The curvature of the energy in N for atoms coupled to cavities on a graph of six sites and ten bonds

The bonds ⟨ij⟩ are 1–2, 1–3, 2–3, 2–4, 2–5, 3–4, 3–5, 4–5, 4–6, 5–6. N bosonic excitations hop by −Σ t(bᵢ†bⱼ + bⱼ†bᵢ). On sites 1 and 6 a two-level atom holds at most one, at energy δ, and elsewhere a cavity holds any number, at energy 0. With E(N) the lowest eigenvalue, is G = E(N + 1) + E(N − 1) − 2E(N) positive?
  (a) N = 2; t = 3; δ = 1
  (b) N = 2; t = 1; δ = −4

Bounds are rounded outwards (lower ones down, upper ones up). Percentages come from the rounded numbers as printed.

(a) Take N = 1. Use the symmetric wavefunction ψ of the N positions, labelled by the sites' occupations. A hop from a site with n bosons then carries a factor n. No off-diagonal element is positive, so by Perron–Frobenius some ground state is nonnegative and has every symmetry. Up to the site permutations (1 6)(2 4 3 5) and (2 3), the amplitudes (with their weights) are ψ₁ on 100000 (2), ψ₂ on 010000 (4). The weight w counts the configurations that share an amplitude, times N!/Π nᵢ!. H is symmetric for the squared norm Σ wψ², and ⟨H⟩ = Σ wψ(Hψ)/Σ wψ². On the amplitudes, H acts as
  (Hψ)₁ = ψ₁ − 6ψ₂
  (Hψ)₂ = −3ψ₁ − 9ψ₂
For any positive ψ, the lowest level is a weighted average of the entry-by-entry ratios Hψ/ψ, as the overlap of ψ with that nonnegative ground state shows. So the least ratio is a lower bound (Barta), while ⟨H⟩ is an upper bound. ψ = (13, 25) gives Hψ = (−137, −264), with ratios of about −10.54, −10.56. The least gives E(1) ≥ −10.56, and ⟨H⟩ = (−3562 − 26400)/(338 + 2500) ≤ −10.5574.

Take N = 2. The amplitudes (with their weights) are ψ₁ on 110000 (8), ψ₂ on 100100 (8), ψ₃ on 100001 (2), ψ₄ on 020000 (4), ψ₅ on 011000 (4), ψ₆ on 010100 (8). Now
  (Hψ)₁ = −2ψ₁ − 6ψ₂ − 3ψ₄ − 3ψ₅
  (Hψ)₂ = −6ψ₁ − 2ψ₂ − 3ψ₃ − 6ψ₆
  (Hψ)₃ = −12ψ₂ + 2ψ₃
  (Hψ)₄ = −6ψ₁ − 6ψ₅ − 12ψ₆
  (Hψ)₅ = −6ψ₁ − 6ψ₄ − 12ψ₆
  (Hψ)₆ = −6ψ₂ − 6ψ₄ − 6ψ₅ − 6ψ₆
ψ = (19, 20, 11, 39, 39, 39) gives Hψ = (−392, −421, −218, −816, −816, −822), with ratios of about −20.63, −21.05, −19.82, −20.92, −20.92, −21.08. The least gives E(2) ≥ −274/13 ≥ −21.0770, and ⟨H⟩ = (−59584 − 67360 − 4796 − 127296 − 127296 − 256464)/(2888 + 3200 + 242 + 6084 + 6084 + 12168) ≤ −20.9611.

Take N = 3. The amplitudes (with their weights) are ψ₁ on 120000 (12), ψ₂ on 111000 (12), ψ₃ on 110100 (48), ψ₄ on 110001 (24), ψ₅ on 100200 (12), ψ₆ on 100110 (12), ψ₇ on 030000 (4), ψ₈ on 021000 (12), ψ₉ on 020100 (24), ψ₁₀ on 011100 (24). Now
  (Hψ)₁ = ψ₁ − 6ψ₂ − 12ψ₃ − 3ψ₇ − 3ψ₈
  (Hψ)₂ = −6ψ₁ + ψ₂ − 12ψ₃ − 6ψ₈
  (Hψ)₃ = −3ψ₁ − 3ψ₂ − 5ψ₃ − 3ψ₄ − 3ψ₅ − 3ψ₆ − 3ψ₉ − 3ψ₁₀
  (Hψ)₄ = −6ψ₃ − 7ψ₄ − 3ψ₅ − 3ψ₆
  (Hψ)₅ = −12ψ₃ − 6ψ₄ + ψ₅ − 6ψ₆ − 6ψ₉
  (Hψ)₆ = −12ψ₃ − 6ψ₄ − 6ψ₅ + ψ₆ − 6ψ₁₀
  (Hψ)₇ = −9ψ₁ − 9ψ₈ − 18ψ₉
  (Hψ)₈ = −3ψ₁ − 6ψ₂ − 3ψ₇ − 6ψ₈ − 6ψ₉ − 12ψ₁₀
  (Hψ)₉ = −6ψ₃ − 3ψ₅ − 3ψ₇ − 3ψ₈ − 9ψ₉ − 12ψ₁₀
  (Hψ)₁₀ = −6ψ₃ − 3ψ₆ − 6ψ₈ − 12ψ₉ − 9ψ₁₀
ψ = (16, 16, 17, 9, 18, 18, 36, 36, 36, 36) gives Hψ = (−500, −500, −532, −273, −564, −564, −1116, −1116, −1128, −1128), with ratios of about −31.25, −31.25, −31.29, −30.33, −31.33, −31.33, −31, −31, −31.33, −31.33. The least gives E(3) ≥ −94/3 ≥ −31.3334, and ⟨H⟩ = (−96000 − 96000 − 434112 − 58968 − 121824 − 121824 − 160704 − 482112 − 974592 − 974592)/(3072 + 3072 + 13872 + 1944 + 3888 + 3888 + 5184 + 15552 + 31104 + 31104) ≤ −31.2453.

Hence G ≥ −31.3334 − 10.56 − 2·(−20.9611) = 0.0288 and G ≤ −31.2453 − 10.5574 − 2·(−21.077) = 0.3513, a range of 267% of the uncertified numerical value 0.121. So G > 0, and at any chemical potential μ strictly between −10.4011 and −10.3723, E − μN is lower at N = 2 than at 1 or 3.

(b) Take N = 1. Up to the site permutations (1 6)(2 4 3 5) and (2 3), the amplitudes (with their weights) are ψ₁ on 100000 (2), ψ₂ on 010000 (4). Now
  (Hψ)₁ = −4ψ₁ − 2ψ₂
  (Hψ)₂ = −ψ₁ − 3ψ₂
ψ = (2, 1) gives Hψ = (−10, −5), and the ratios are all equal, so E(1) = −5.

Take N = 2. The amplitudes (with their weights) are ψ₁ on 110000 (8), ψ₂ on 100100 (8), ψ₃ on 100001 (2), ψ₄ on 020000 (4), ψ₅ on 011000 (4), ψ₆ on 010100 (8). Now
  (Hψ)₁ = −5ψ₁ − 2ψ₂ − ψ₄ − ψ₅
  (Hψ)₂ = −2ψ₁ − 5ψ₂ − ψ₃ − 2ψ₆
  (Hψ)₃ = −4ψ₂ − 8ψ₃
  (Hψ)₄ = −2ψ₁ − 2ψ₅ − 4ψ₆
  (Hψ)₅ = −2ψ₁ − 2ψ₄ − 4ψ₆
  (Hψ)₆ = −2ψ₂ − 2ψ₄ − 2ψ₅ − 2ψ₆
ψ = (10, 16, 38, 7, 7, 8) gives Hψ = (−96, −154, −368, −66, −66, −76), with ratios of about −9.6, −9.625, −9.68, −9.43, −9.43, −9.5. The least gives E(2) ≥ −184/19 ≥ −9.6843, and ⟨H⟩ = (−7680 − 19712 − 27968 − 1848 − 1848 − 4864)/(800 + 2048 + 2888 + 196 + 196 + 512) = −799/83 ≤ −9.6265.

Take N = 3. The amplitudes (with their weights) are ψ₁ on 120000 (12), ψ₂ on 111000 (12), ψ₃ on 110100 (48), ψ₄ on 110001 (24), ψ₅ on 100200 (12), ψ₆ on 100110 (12), ψ₇ on 030000 (4), ψ₈ on 021000 (12), ψ₉ on 020100 (24), ψ₁₀ on 011100 (24). Now
  (Hψ)₁ = −4ψ₁ − 2ψ₂ − 4ψ₃ − ψ₇ − ψ₈
  (Hψ)₂ = −2ψ₁ − 4ψ₂ − 4ψ₃ − 2ψ₈
  (Hψ)₃ = −ψ₁ − ψ₂ − 6ψ₃ − ψ₄ − ψ₅ − ψ₆ − ψ₉ − ψ₁₀
  (Hψ)₄ = −2ψ₃ − 11ψ₄ − ψ₅ − ψ₆
  (Hψ)₅ = −4ψ₃ − 2ψ₄ − 4ψ₅ − 2ψ₆ − 2ψ₉
  (Hψ)₆ = −4ψ₃ − 2ψ₄ − 2ψ₅ − 4ψ₆ − 2ψ₁₀
  (Hψ)₇ = −3ψ₁ − 3ψ₈ − 6ψ₉
  (Hψ)₈ = −ψ₁ − 2ψ₂ − ψ₇ − 2ψ₈ − 2ψ₉ − 4ψ₁₀
  (Hψ)₉ = −2ψ₃ − ψ₅ − ψ₇ − ψ₈ − 3ψ₉ − 4ψ₁₀
  (Hψ)₁₀ = −2ψ₃ − ψ₆ − 2ψ₈ − 4ψ₉ − 3ψ₁₀
ψ = (8, 8, 11, 21, 14, 14, 7, 7, 8, 8) gives Hψ = (−106, −106, −147, −281, −186, −186, −93, −93, −106, −106), with ratios of about −13.25, −13.25, −13.36, −13.38, −13.29, −13.29, −13.29, −13.29, −13.25, −13.25. The least gives E(3) ≥ −281/21 ≥ −13.3810, and ⟨H⟩ = (−10176 − 10176 − 77616 − 141624 − 31248 − 31248 − 2604 − 7812 − 20352 − 20352)/(768 + 768 + 5808 + 10584 + 2352 + 2352 + 196 + 588 + 1536 + 1536) ≤ −13.3346.

Hence G ≥ −13.381 − 5 − 2·(−9.6265) = 0.872 and G ≤ −13.3346 − 5 − 2·(−9.6843) = 1.034, a range of 18% of the numerical value 0.922. So G > 0, and at any chemical potential μ strictly between −4.6265 and −3.7545, E − μN is lower at N = 2 than at 1 or 3.